Exactly solvable pieces for the spin-1/2 Heisenberg model on the trellis lattice with centred squares, J = (1, 1, 1, 1)

Spins 1/2 sit on the infinite trellis lattice with centred squares. Its 2D cell has three sites (A1, A2, B), and A1(1,0) is A1 shifted by (1,0) cells. Each cell's nine bonds form four symmetry classes:
class 1, J₁ = 1: A1–A1(1,0), A2–A2(1,0) (making chains)
class 2, J₂ = 1: A1–A2(0,−1), A1–A2(1,−1) (making chains)
class 3, J₃ = 1: A1–A2 (making dimers)
class 4, J₄ = 1: A1–B, A1–B(1,0), A2–B, A2–B(1,0) (spokes, making one-dimensional strands)
H = Σ J Sᵢ·Sⱼ counts each bond once, with ħ = 1. Bound the ground-state energy per site, e.

Decimal bounds are rounded outwards (lower ones down, upper ones up). Gaps and percentages come from the printed numbers.

Let cₖ be the mean of ⟨S·S⟩ over class k. The classes have 2/3, 2/3, 1/3 and 4/3 bonds per site, so e = (2/3)c₁ + (2/3)c₂ + (1/3)c₃ + (4/3)c₄. An operator inequality on a small piece, averaged over its symmetry copies, constrains c₁, c₂, c₃ and c₄ in any state. Minimizing e under such constraints gives a lower bound. A piece's sites are numbered as listed, and a sum of spins shares its letter with its quantum number.

Single bonds allow −3/4 ≤ c₁, c₂, c₃, c₄ ≤ 1/4, so e ≥ −9/4, with the optimum c = (−3/4, −3/4, −3/4, −3/4).

Stars.
(a) On the four-arm star {B, A1, A2, A1(−1,0), A2(−1,0)}, K = S₂+S₃+S₄+S₅ and T = S₁+K give S₁·K = (1/2)T(T+1) − (1/2)K(K+1) − 3/8, with minimum −3/2 at (K, T) = (2, 3/2) (next −1 at (1, 1/2), then 0 at (0, 1/2)). Its four bonds of class 4 give 4c₄ ≥ −3/2, which the last optimum's −3 violates.
(b) On the seven-arm star {A1, A2, B, A1(1,0), A1(−1,0), A2(0,−1), B(1,0), A2(1,−1)}, K = S₂+…+S₈ and T = S₁+K give S₁·K = (1/2)T(T+1) − (1/2)K(K+1) − 3/8, with minimum −9/4 at (K, T) = (7/2, 3) (next −7/4 at (5/2, 2), then −5/4 at (3/2, 1)). Its bonds 1–4, 1–5 (class 1), 1–6, 1–8 (class 2), 1–2 (class 3) and 1–3, 1–7 (class 4) give 2c₁ + 2c₂ + c₃ + 2c₄ ≥ −9/4, which the last optimum's −21/4 violates.
By (a) and (b), e = (1/6)(4c₄) + (1/3)(2c₁ + 2c₂ + c₃ + 2c₄) ≥ −1/4 − 3/4 = −1, now at c = (−1/4, −3/8, −1/4, −3/8).

Simplices.
(c) On the triangle {A1, A1(−1,0), A2(0,−1)}, T = S₁+S₂+S₃ gives S₁·S₂ + S₁·S₃ + S₂·S₃ = (1/2)T(T+1) − 9/8, with minimum −3/4 at T = 1/2 (next 3/4 at 3/2). Its bonds 1–2 (class 1) and 1–3, 2–3 (class 2) give c₁ + 2c₂ ≥ −3/4, which the last optimum's −1 violates.
(d) The triangle {A1, B, A1(−1,0)} has the levels of (c). Its bonds 1–3 (class 1) and 1–2, 2–3 (class 4) give c₁ + 2c₄ ≥ −3/4, which the last optimum's −1 violates.
(e) The triangle {A1, A2, B} has the levels of (c). Its bonds 1–2 (class 3) and 1–3, 2–3 (class 4) give c₃ + 2c₄ ≥ −3/4, which the last optimum's −1 violates.
By (c), (d) and (e), e = (1/3)(c₁ + 2c₂) + (1/3)(c₁ + 2c₄) + (1/3)(c₃ + 2c₄) ≥ −1/4 − 1/4 − 1/4 = −3/4, now at c = (0, −3/8, 0, −3/8).

Complete multipartite pieces gain nothing, as c = (0, −3/8, 0, −3/8) still satisfies all 6 inequalities kept for these pieces, which aren't listed here.

Pieces with weighted inner bonds.
(f) On the bow tie {B, A1, A2, A1(−1,0), A2(−1,0)}, K = S₂+S₃, L = S₄+S₅, M = K+L and T = S₁+M give 2S₁·M + S₄·S₅ + S₂·S₃ = T(T+1) − M(M+1) + (1/2)L(L+1) + (1/2)K(K+1) − 9/4, with minimum −5/2 at (K, L, M, T) = (0, 1, 1, 1/2) and (1, 1, 2, 3/2) (next −3/2 at (0, 0, 0, 1/2) and (1, 1, 1, 1/2)), up to swapping like groups of sites. Its bonds 2–3, 4–5 (class 3) and 1–2, 1–3, 1–4, 1–5 (class 4), counted with their weights, give 2c₃ + 8c₄ ≥ −5/2, which the last optimum's −3 violates.
(g) On the three-triangle windmill {A1, B, A1(−1,0), A1(1,0), B(1,0), A2(0,−1), A2(1,−1)}, K = S₂+S₃, L = S₄+S₅, M = S₆+S₇, N = K+L+M and T = S₁+N give 2S₁·N + S₆·S₇ + S₄·S₅ + S₂·S₃ = T(T+1) − N(N+1) + (1/2)M(M+1) + (1/2)L(L+1) + (1/2)K(K+1) − 3, with minimum −13/4 at (K, L, M, N, T) = (0, 0, 1, 1, 1/2), (0, 1, 1, 2, 3/2) and (1, 1, 1, 3, 5/2) (next −9/4), up to swapping like groups of sites. Its bonds 1–3, 1–4, 6–7 (class 1), 1–6, 1–7 (class 2) and 1–2, 1–5, 2–3, 4–5 (class 4), counted with their weights, give 5c₁ + 4c₂ + 6c₄ ≥ −13/4, which the last optimum's −15/4 violates.
(h) On the 8-site piece {A1, B, A2, B(1,0), A1(1,0), A2(1,−1), A1(−1,0), A2(0,−1)}, K = S₃+S₄, L = S₅+S₆, M = S₇+S₈, N = S₂+K+L+M and T = S₁+N give 2S₁·N + S₇·S₈ + S₅·S₆ + S₃·S₄ = T(T+1) − N(N+1) + (1/2)M(M+1) + (1/2)L(L+1) + (1/2)K(K+1) − 3, with minimum −15/4 at (K, L, M, N, T) = (0, 0, 0, 1/2, 0), (0, 0, 1, 3/2, 1), (0, 1, 1, 5/2, 2) and (1, 1, 1, 7/2, 3) (next −11/4), up to swapping like groups of sites. Its bonds 1–5, 1–7 (class 1), 1–6, 1–8, 5–6, 7–8 (class 2), 1–3 (class 3) and 1–2, 1–4, 3–4 (class 4), counted with their weights, give 4c₁ + 6c₂ + 2c₃ + 5c₄ ≥ −15/4, which the last optimum's −33/8 violates.
By (e), (f), (g) and (h), e = (3/14)(c₃ + 2c₄) + (1/84)(2c₃ + 8c₄) + (2/21)(5c₁ + 4c₂ + 6c₄) + (1/21)(4c₁ + 6c₂ + 2c₃ + 5c₄) ≥ −9/56 − 5/168 − 13/42 − 5/28 = −19/28, now at c = (−5/28, −3/14, −1/4, −1/4).

Trial states give upper bounds.
Point the spins in a plane, with A1 at 0°, A2 at 120°, B at 180°, and turn them by 120° and 0° per cell along the two axes. Then c₁ = (1/4)cos 120°, c₂ = (1/4)cos 120°, c₃ = (1/4)cos 120° and c₄ = (1/8)cos 60° + (1/8)cos 180°, so e ≤ −7/24 < −0.2916.
Put B down and A1 and A2 up, reversing with each step along the second axis. Then 0 of 2, 2 of 2, 0 of 1 and 4 of 4 bonds are antiparallel, so c = (1/4, −1/4, 1/4, −1/4) and e ≤ −1/4 = −0.25.
On each antiparallel bond, with i up and j down, now apply exp(−2iθ SˣᵢSʸⱼ), and write s = sin θ, u = cos θ. These gates commute, and a partner of spin S shortens a site's mean spin by u^(2S). Summing 2S over a site's partners gives m = 4. With g = uᵐ⁻¹, a gated bond's ⟨S·S⟩ is multiplied by gᵢgⱼ + s(gᵢ + gⱼ), and any other's by u^(2S) for each partner that its ends don't share:
  c₁ = (1/4)u⁴
  c₂ = −(1/4)u⁶ − (1/2)su³
  c₃ = (1/4)u⁴
  c₄ = −(1/4)u⁶ − (1/2)su³
At s = 0.34, c ≈ (0.1955, −0.3143, 0.1955, −0.3143) and e ≤ −0.4331.
Or isolate the braced square {A1(1,0), B(1,0), A1, A2(1,0)} and the bond {A2, B}, repeated by (2,0) and (1,−1). Rotation-averaged ground states make all other bonds vanish. On {A1(1,0), B(1,0), A1, A2(1,0)}, K = S₃+S₄ and T = S₁+S₂+K give S₁·S₂ + S₁·K + S₂·K = (1/2)T(T+1) − (1/2)K(K+1) − 3/4, with minimum −7/4 at (K, T) = (1, 0). So e ≤ (−7/4 − 3/4)/6 = −5/12 < −0.4166.

Each row keeps the pieces above it, except in the last column. Gaps run from the exact fractions above to the −0.4331 of the gated state, relative to its magnitude.
pieces added | inequalities kept for these pieces (the strongest for each left side) | e ≥ | gap | e ≥ from these and single bonds
single bonds | 8 | −2.2500 | 420% | −2.2500
stars | 36 | −1.0000 | 131% | −1.0000
simplices | 3 | −0.7500 | 73% | −0.7500
complete multipartite pieces | 6 | −0.7500 | 73% | −1.1389
pieces with weighted inner bonds | 148 | −0.6786 | 57% | −0.6786
The last column also rests on:
  2c₂ + 2c₄ ≥ −2, from equal weights on the square {A1, A1(1,0), B(1,0), A2(1,−1)} (opposite corners first)
  2c₁ + 2c₂ ≥ −2, from equal weights on the square {A1, A2(0,−1), A1(−1,0), A2(1,−1)} (opposite corners first)
  2c₁ + 2c₃ + 4c₄ ≥ −2, from equal weights on the square pyramid {B, A1, A2(−1,0), A2, A1(−1,0)}
  2c₃ + 4c₄ ≥ −3/2, from weights 2 (3–4) and 1 (1–3, 1–4, 2–3, 2–4) on the braced square {B, B(1,0), A1, A2}
  for complete multipartite pieces, e = (1/9)(−c₃) + (2/9)(2c₂ + 2c₄) + (1/9)(2c₁ + 2c₂) + (2/9)(2c₁ + 2c₃ + 4c₄) ≥ −1/36 − 4/9 − 2/9 − 4/9 = −41/36
  for pieces with weighted inner bonds, e = (3/28)(2c₃ + 4c₄) + (1/84)(2c₃ + 8c₄) + (2/21)(5c₁ + 4c₂ + 6c₄) + (1/21)(4c₁ + 6c₂ + 2c₃ + 5c₄) ≥ −9/56 − 5/168 − 13/42 − 5/28 = −19/28
Of the inequalities kept in all rows together, 181 aren't printed above, as no bound in the table needs them.

So −0.6786 ≤ e ≤ −0.4331. The gated state leaves slack 0.3169 in (e), 0.3766 in (f), 1.0845 in (g) and 1.4657 in (h). Multiplied by 3/14, 1/84, 2/21 and 1/21, that is 28%, 2%, 42% and 28% of the gap of 0.2455. With e ≤ −0.4331, single bonds and the lettered inequalities force c₂ ≥ −0.500; −0.375 ≤ c₄ ≤ 0.238.